Consistent marginals for the spin-½ XXZ sawtooth chain with a field along x

Each cell n ∈ ℤ has spins aₙ and bₙ of length ½ (ħ = 1), and

H = Σₙ [aˣₙbˣₙ + aʸₙbʸₙ + bˣₙaˣₙ₊₁ + bʸₙaʸₙ₊₁ + 2 (aᶻₙbᶻₙ + bᶻₙaᶻₙ₊₁) − 2 (aˣₙaˣₙ₊₁ + aʸₙaʸₙ₊₁) − 4 aᶻₙaᶻₙ₊₁ − aˣₙ − bˣₙ].

Bound the ground-state energy per cell, e, by requiring a cluster's density matrix to look translation invariant.

Gaps and percentages come from the printed, rounded numbers, unless stated otherwise.

On the consecutive sites a₁, b₁, a₂, b₂, a₃ (written a₁…a₃), sharing each term equally among its copies gives

K = (1/2) (aˣ₁bˣ₁ + aʸ₁bʸ₁ + aˣ₂bˣ₂ + aʸ₂bʸ₂ + bˣ₁aˣ₂ + bʸ₁aʸ₂ + bˣ₂aˣ₃ + bʸ₂aʸ₃) + aᶻ₁bᶻ₁ + aᶻ₂bᶻ₂ + bᶻ₁aᶻ₂ + bᶻ₂aᶻ₃ − (aˣ₁aˣ₂ + aʸ₁aʸ₂) − (aˣ₂aˣ₃ + aʸ₂aʸ₃) − 2 (aᶻ₁aᶻ₂ + aᶻ₂aᶻ₃) − (1/3) (aˣ₁ + aˣ₂ + aˣ₃) − (1/2) (bˣ₁ + bˣ₂),

whose translates add up to H. The lowest of the 32 levels of K is −2.30351. So e ≥ −2.3036 (bounds are verified and rounded outwards). Averaged over translations, the true state has the same reduced density matrix (marginal) on a₁b₁a₂ and a₂b₂a₃, and minimizing ⟨K⟩ under that condition raises the bound to −2.2595. To see what matters, each row below requires one more operator to have the same mean on all its copies in the cluster. Each was picked for its gain and simplicity, from up to 13 tried at that step.

operator | copies' means in the previous optimal density matrix | e ≥ | part of the full gain so far | lost if only this row is dropped (from unrounded values)
aʸₙbʸₙ | −0.110, −0.071 | −2.2923 | 26% | 3%
bʸₙaʸₙ₊₁ | −0.067, −0.107 | −2.2810 | 51% | 3%
aˣₙ | 0.090, 0.043, 0.090 | −2.2759 | 63% | 10%
aᶻₙbᶻₙ | −0.222, −0.215 | −2.2748 | 65% | 29%
bᶻₙaᶻₙ₊₁ | −0.211, −0.225 | −2.2616 | 95% | 29%
aˣₙbˣₙ + aʸₙbʸₙ | −0.122, −0.125 | −2.2609 | 97% | 2%
bˣₙaˣₙ₊₁ + bʸₙaʸₙ₊₁ | −0.123, −0.120 | −2.2600 | 99% | 2%

The multipliers of these conditions add terms that cancel between translates. Rounded, they give the certificate

K′ = aˣ₁bˣ₁ + aʸ₁bʸ₁ + bˣ₂aˣ₃ + bʸ₂aʸ₃ − 0.8 aᶻ₁bᶻ₁ + 2.8 aᶻ₂bᶻ₂ + 2.8 bᶻ₁aᶻ₂ − 0.8 bᶻ₂aᶻ₃ − (aˣ₁aˣ₂ + aʸ₁aʸ₂) − (aˣ₂aˣ₃ + aʸ₂aʸ₃) − 2 aᶻ₁aᶻ₂ − 2 aᶻ₂aᶻ₃ − 0.2 aˣ₁ − 0.6 aˣ₂ − 0.2 aˣ₃ − 0.5 bˣ₁ − 0.5 bˣ₂ − 1.3 aʸ₁bʸ₁ + 1.3 aʸ₂bʸ₂ + 1.3 bʸ₁aʸ₂ − 1.3 bʸ₂aʸ₃.

The lowest of the 32 levels of K′ is −2.26052. So e ≥ −2.2606. The last row's −2.2600 uses the multipliers before rounding, and the full −2.2595 uses all the conditions, in separate certificates.

Matrix-product states of bond dimension χ give e ≤ −2.2187 (χ = 2) and −2.2217 (χ = 4 to 32). The best product state found has −2.1400, so the correlation energy is about 0.0817. The table's three lower bounds impose no condition, equal means for the terms of H, and equal marginals. The gap from the third to −2.2217 is given relative to the correlation energy.

best cluster tried of each length | states | no condition | terms of H | marginals | gap | time
a₁b₁a₂ | 8 | −2.441 | −2.441 | −2.441 | 268% | 0.02 s
a₁…b₂ | 16 | −2.386 | −2.277 | −2.277 | 68% | 0.03 s
a₁…a₃ | 32 | −2.3036 | −2.263 | −2.2595 | 46% | 0.03 s
a₁…b₃ | 64 | −2.302 | −2.236 | −2.234 | 15% | 0.1 s
b₁…b₄ | 128 | −2.247 | −2.2286 | −2.2265 | 5.9% | 0.4 s
a₁…b₄ | 256 | −2.268 | −2.2266 | −2.22591 | 5.2% | 6 s

Hence −2.22591 ≤ e ≤ −2.2217. The lower bound comes from the marginals on a₁…b₄, by a separate certificate that is not printed. On a₁…b₄, operators outside H close 14% of the gap left at −2.2266.

uncertified mean (a selection) | optimum on 5 spins | on 8 | trial state
aˣₙbˣₙ + aʸₙbʸₙ | −0.121 | −0.083 | −0.076
bˣₙaˣₙ₊₁ + bʸₙaʸₙ₊₁ | −0.121 | −0.083 | −0.076
aᶻₙbᶻₙ | −0.218 | −0.220 | −0.222
bᶻₙaᶻₙ₊₁ | −0.218 | −0.220 | −0.222
aˣₙaˣₙ₊₁ + aʸₙaʸₙ₊₁ | 0.024 | 0.017 | 0.015
aᶻₙaᶻₙ₊₁ | 0.219 | 0.227 | 0.229
aˣₙ | 0.061 | 0.066 | 0.065
bˣₙ | 0.162 | 0.172 | 0.172

The optimum has entropy under 0.01 bits on a₁…a₃ but 1.12 on a₁b₁a₂, a drop that no translation-invariant state can have. On a₁…b₄ the drop is 1.1 bits.

With coefficient g on O = aˣₙ + bˣₙ, equal marginals within b₁…b₄ and freshly optimized trial states with χ ≤ 16 give:

g | e ≥ | e ≤ | product state | gap | ⟨O⟩ at the optimum | in the trial state
−0.25 | −2.1174 | −2.1099 | −2.0089 | 7.4% | 0.077 | 0.060
−0.5 | −2.143 | −2.132 | −2.036 | 11% | 0.123 | 0.120
−1 | −2.2265 | −2.2217 | −2.1400 | 5.9% | 0.224 | 0.237
−1.5 | −2.3751 | −2.3694 | −2.3087 | 9.4% | 0.359 | 0.353
−2 | −2.5779 | −2.5752 | −2.5374 | 7.1% | 0.465 | 0.470